Ground-state bootstrap of an anharmonic well in a magnetic field

A spinless particle of unit mass and charge moves in ℝ³, with ħ = 1, in a uniform field B = 3 along z. H = ½(p − A)² + V, with A = ½B(−y, x, 0) and
  V = −(x² + y² + z²) + (x² + y² + z²)².
Bound the ground energy E₀ on both sides.

Bounds, including those on V and trial energies, are rounded outwards (lower ones down, upper ones up). Widths, growth factors and percentages come from the printed numbers, and keep two significant digits.

Expanded,
  H = 0.5p_x² + 0.5p_y² + 0.5p_z² − 1.5xp_y + 1.5yp_x + x⁴ + 2x²y² + 2x²z² + y⁴ + 2y²z² + z⁴ + 0.125x² + 0.125y² − z².
Means are averaged over the symmetries z → −z; (x, y) → (−x, −y); y → −y with complex conjugation; (x, y) → (y, −x). H also conserves xp_y − yp_x. The equations of motion are
  i[H, x] = p_x + 1.5y
  i[H, y] = p_y − 1.5x
  i[H, z] = p_z
  i[H, p_x] = 1.5p_y − 4x³ − 4xy² − 4xz² − 0.25x
  i[H, p_y] = −1.5p_x − 4x²y − 4y³ − 4yz² − 0.25y
  i[H, p_z] = −4x²z − 4y²z − 4z³ + 2z
and stationarity gives
  O = xp_x: ⟨p_x²⟩ + 1.5⟨xp_y⟩ + 1.5⟨yp_x⟩ − 4⟨x⁴⟩ − 4⟨x²y²⟩ − 4⟨x²z²⟩ − 0.25⟨x²⟩ = 0
  O = yp_y: ⟨p_y²⟩ − 1.5⟨xp_y⟩ − 1.5⟨yp_x⟩ − 4⟨x²y²⟩ − 4⟨y⁴⟩ − 4⟨y²z²⟩ − 0.25⟨y²⟩ = 0
  O = zp_z: ⟨p_z²⟩ − 4⟨x²z²⟩ − 4⟨y²z²⟩ − 4⟨z⁴⟩ + 2⟨z²⟩ = 0
No operator lowers the ground energy, so ⟨O†[H, O]⟩ ≥ 0:
  O = x − iy: −⟨xp_y⟩ + ⟨yp_x⟩ + 1.5⟨x²⟩ + 1.5⟨y²⟩ + 1 ≥ 0
  O = p_x + ip_y: −1.5⟨p_x²⟩ − 1.5⟨p_y²⟩ + 4⟨x³p_y⟩ − 4⟨x²yp_x⟩ + 4⟨xy²p_y⟩ + 4⟨xz²p_y⟩ − 4⟨y³p_x⟩ − 4⟨yz²p_x⟩ + 0.25⟨xp_y⟩ − 0.25⟨yp_x⟩ + 8⟨x²⟩ + 8⟨y²⟩ + 4⟨z²⟩ + 0.25 ≥ 0
  O = p_x − ip_y: 1.5⟨p_x²⟩ + 1.5⟨p_y²⟩ − 4⟨x³p_y⟩ + 4⟨x²yp_x⟩ − 4⟨xy²p_y⟩ − 4⟨xz²p_y⟩ + 4⟨y³p_x⟩ + 4⟨yz²p_x⟩ − 0.25⟨xp_y⟩ + 0.25⟨yp_x⟩ + 8⟨x²⟩ + 8⟨y²⟩ + 4⟨z²⟩ + 0.25 ≥ 0
  O = p_x − ix: −⟨p_x²⟩ + 1.5⟨xp_y⟩ − 1.5⟨yp_x⟩ − 4⟨x⁴⟩ − 4⟨x²y²⟩ − 4⟨x²z²⟩ + 5.75⟨x²⟩ + 2⟨y²⟩ + 2⟨z²⟩ + 0.625 ≥ 0
  O = p_z − iz: −⟨p_z²⟩ − 4⟨x²z²⟩ − 4⟨y²z²⟩ − 4⟨z⁴⟩ + 2⟨x²⟩ + 2⟨y²⟩ + 8⟨z²⟩ − 0.5 ≥ 0
Products of x and p are Weyl-ordered.

The lowest Landau level and V ≥ −0.251, which a sum of squares proves, give E₀ ≥ 1.249. With mixed moments, H equals 1.74 + Σ v†Gv, where the positive pivots of G's Gaussian elimination show that it is a sum of squares:
  v = (x² + y² + z², 1), G = [1, −0.91; −0.91, 0.85], pivots ≈ 1.0, 0.022
    v†Gv = x⁴ + 2x²y² + 2x²z² + y⁴ + 2y²z² + z⁴ − 1.82x² − 1.82y² − 1.82z² + 0.85
  v = (p_y, ip_x, iy, x), G = [0.5, −0.38, −0.98, −0.75; −0.38, 0.5, 0.75, 0.98; −0.98, 0.75, 1.945, 1.5; −0.75, 0.98, 1.5, 1.945], pivots ≈ 0.50, 0.21, 0.024, 0.0076
    v†Gv = 0.5p_x² + 0.5p_y² − 1.5xp_y + 1.5yp_x + 1.945x² + 1.945y² − 1.96
  v = (ip_z, z), G = [0.5, 0.63; 0.63, 0.82], pivots ≈ 0.50, 0.026
    v†Gv = 0.5p_z² + 0.82z² − 0.63
So E₀ ≥ 1.74.

By themselves, squares O†O with O above weight 2 add nothing, since their leading terms can't cancel. They count in the rows that impose both ⟨O†O⟩ ≥ 0 and ⟨O†[H, O]⟩ ≥ 0. The weights are 1 for x, y and z and 2 for each momentum. The table has the least and greatest ⟨H⟩ that the constraints allow, for all O up to a weight, from exactly checked semidefinite duals. The width between them is relative to E₀ − min V ≈ 2.44.

constraints | free moments | lower | upper | width | seconds
squares only | 9 | 1.78 | none | — | 0.05
both, weight 2 | 9 | 1.78 | 2.68 | 0.37 | 0.08
both, weight 3 | 22 | 2.1822 | 2.260 | 0.032 | 0.2
both, weight 4 | 44 | 2.186487 | 2.18675 | 1.1×10⁻⁴ | 1
both, weight 5 | 83 | 2.18649986 | 2.18649996 | 4.1×10⁻⁸ | 6

A trial state with 24 oscillator states a mode gives E₀ ≤ 2.18649989. With constraints left out at weight 4, each bound's distance from the opposite end of the best interval, [2.18649986, 2.18649989], grows by the factor in brackets:

restriction | lower | upper
momenta appear in no product | 2.143 (×3400) | 2.68 (×2000)
no product of two momenta | 2.18632 (×14) | 2.18718 (×2.7)
no O above weight 2 mixes variables | 2.144 (×3300) | 2.35 (×650)
⟨O†[H, O]⟩ ≥ 0 only to weight 3, stationarity kept | 2.1822 (×330) | 2.260 (×290)
⟨O†O⟩ only to weight 3 | 2.18569 (×63) | 2.199 (×50)

With ⟨H⟩ at most the trial state's energy, the constraints bound other means, beside uncertified values.

mean of | certified at weight 4 | an optimum with squares only
L = xp_y − yp_x | [−0.00001, 0.00003] | 0 within 10⁻⁴
x² + y² | [0.45929, 0.45935] | 0.51
(x² + y²)² | [0.39700, 0.39707] | 0.34

The trial states (x + iy)ᵐ exp(−(x² + y²)/4v − z²/1.08) have energies
  m = 0: 0.25/v + 111149/270000 + 1.33v + 8v² ≤ 2.228 at v = 0.23
  m = 1: 0.5/v − 293851/270000 + 2.66v + 24v² ≤ 2.904 at v = 0.2
At B = 0, weight 4 and a trial state put the ground energy in [1.612731, 1.612737], so the diamagnetic shift is in [0.57376286, 0.57376889]. Keeping the zero-field state adds B²⟨x² + y²⟩/8 ≈ 0.6413, which is 12% above the shift's upper bound. In other fields, at weight 4:

B | E₀ | ⟨xp_y − yp_x⟩
1.5 | [1.76827, 1.76880] | [−0.0001, 0.0002]
4.5 | [2.76891, 2.76915] | [−0.0001, 0.0001]
6 | [3.43556, 3.43590] | [−0.0001, 0.0001]